One electron on the bare nuclei of C₃H₆S (SMILES SC1CC1)

The 10 nuclei of C₃H₆S are fixed by this idealized Z-matrix, in bohr and degrees:
S1
C2 S1 3.3
C3 C2 2.85 S1 120
C4 C3 2.85 C2 60 S1 −110
H5 S1 2.55 C2 98 C3 155
H6 C2 2.05 S1 114 H5 −65
H7 C3 2.05 C2 119 C4 105
H8 C3 2.05 C2 118 C4 −110
H9 C4 2.05 C2 119 C3 −105
H10 C4 2.05 C2 118 C3 110
One nonrelativistic electron in ℝ³ has H = −½Δ − Σ Zᵢ/rᵢ in atomic units. We enclose the deepest levels of this ion, C₃H₆S³⁹⁺.

Bounds are rounded outwards (lower ones down, upper ones up). Percentages come from the printed numbers.

Near a nucleus Z, the other 9 attract by Φ + U₁ + U₂ + …, where the multipole Uₗ has the angular mean square (Mₗrˡ)²/(2l+1), so M₁ is the field. Its 1s level should be near e = −Z²/2 − Φ. Distances are shown rounded, but all sums use them unrounded.
S1: Φ = 6/3.3 + 6/5.33 + 6/5.34 + 1/2.55 + 1/4.54 + 1/5.60 + 1/7.01 + 1/5.62 + 1/7.03 ≈ 5.321, so e ≈ −133.321. The fields, 0.55 from C2, 0.21 from C3, 0.21 from C4, 0.15 from H5 and 5 more, combine to M₁ = 1.04; M₂ = 0.219 and M₃ = 0.068.

Cutting space into disjoint balls and their exterior, with Neumann conditions, lowers every level. For a nucleus alone in a ball of radius d, the slopes of hydrogen's regular s and p solutions at Zd give floors, in units of Z²: S (d = 1) has its first two levels above −0.501×256 and −0.126×256; C (d = 0.7) has no level under −0.522×36; H (d = 0.6) has no level under −2.557. In S1's ball the others attract by at most Σ Z/(distance − 1) ≈ 6/2.3 + 6/4.33 + 6/4.34 + 1/1.55 + 1/3.54 + 1/4.60 + 1/6.01 + 1/4.62 + 1/6.03, which rounds up to 7.1. The exterior's potential is harmonic, so it is lowest on some ball's surface. For each ball, here are that attraction, the floors under its first two levels, and the floor under the potential on its surface.
ball | others | first | second | surface
S1 | 7.1 | −135.4 | −39.4 | −23.1
C2 | 13.9 | −32.7 | – | −22.5
C3, C4 | 11.6 | −30.4 | – | −20.2
H5 (the worst H) | 12.7 | −15.3 | – | −14.4
So at most one level lies under ρ = −39.4, set by S1's second level, and the ground energy is at least −135.4, against −800 for the united atom. The balls tried give no ρ a full hartree above the 1s levels of C, so those aren't enclosed.

With that count, Temple's lower bound lies about σ²/(−39.4 − e) under the energy of a trial function with variance σ². A plain 1s has σ² ≈ M₁²/Z² + 9M₂²/2Z⁴ + 45M₃²/Z⁶. The factor 1 + Σ Uₗ(1/(lZ²) + r/((l+1)Z)), over l ≤ L, cancels those multipoles and gains about 9M₁²/4Z⁴ + 15M₂²/2Z⁶ + 525M₃²/8Z⁸.
S1: σ² ≈ 1.04²/256 + 0.219²/14564 + 0.068²/372827 ≈ 0.0042, and with every remainder bounded it is at most 0.0043, costing 0.0043/93.9 = 4.6×10⁻⁵. Polarizing gains 3.7×10⁻⁵ + 2.1×10⁻⁸ + 7.1×10⁻¹¹, and leaves σ² ≤ 3.6×10⁻⁶, 2.4×10⁻⁸, 1.1×10⁻⁸ for L = 1, 2, 3.

Temple's and Ritz's bounds take 90 ms of interval arithmetic. The table has the level's enclosure without polarization, its widths before rounding as L grows, and the best enclosure.
level | near | L=0 | widths at L=1, 2, 3 | best | width/Φ
1 | S1 | [−133.320792, −133.320746] | 4×10⁻⁸, 2×10⁻¹⁰, 1×10⁻¹⁰ | [−133.320783924, −133.320783923] | 2×10⁻⁸%

To more digits S1's e is in [−133.3207468, −133.3207467], so level 1 lies between 3.71×10⁻⁵ and 3.73×10⁻⁵ below it. The balls' −135.4 was 1.6% too low.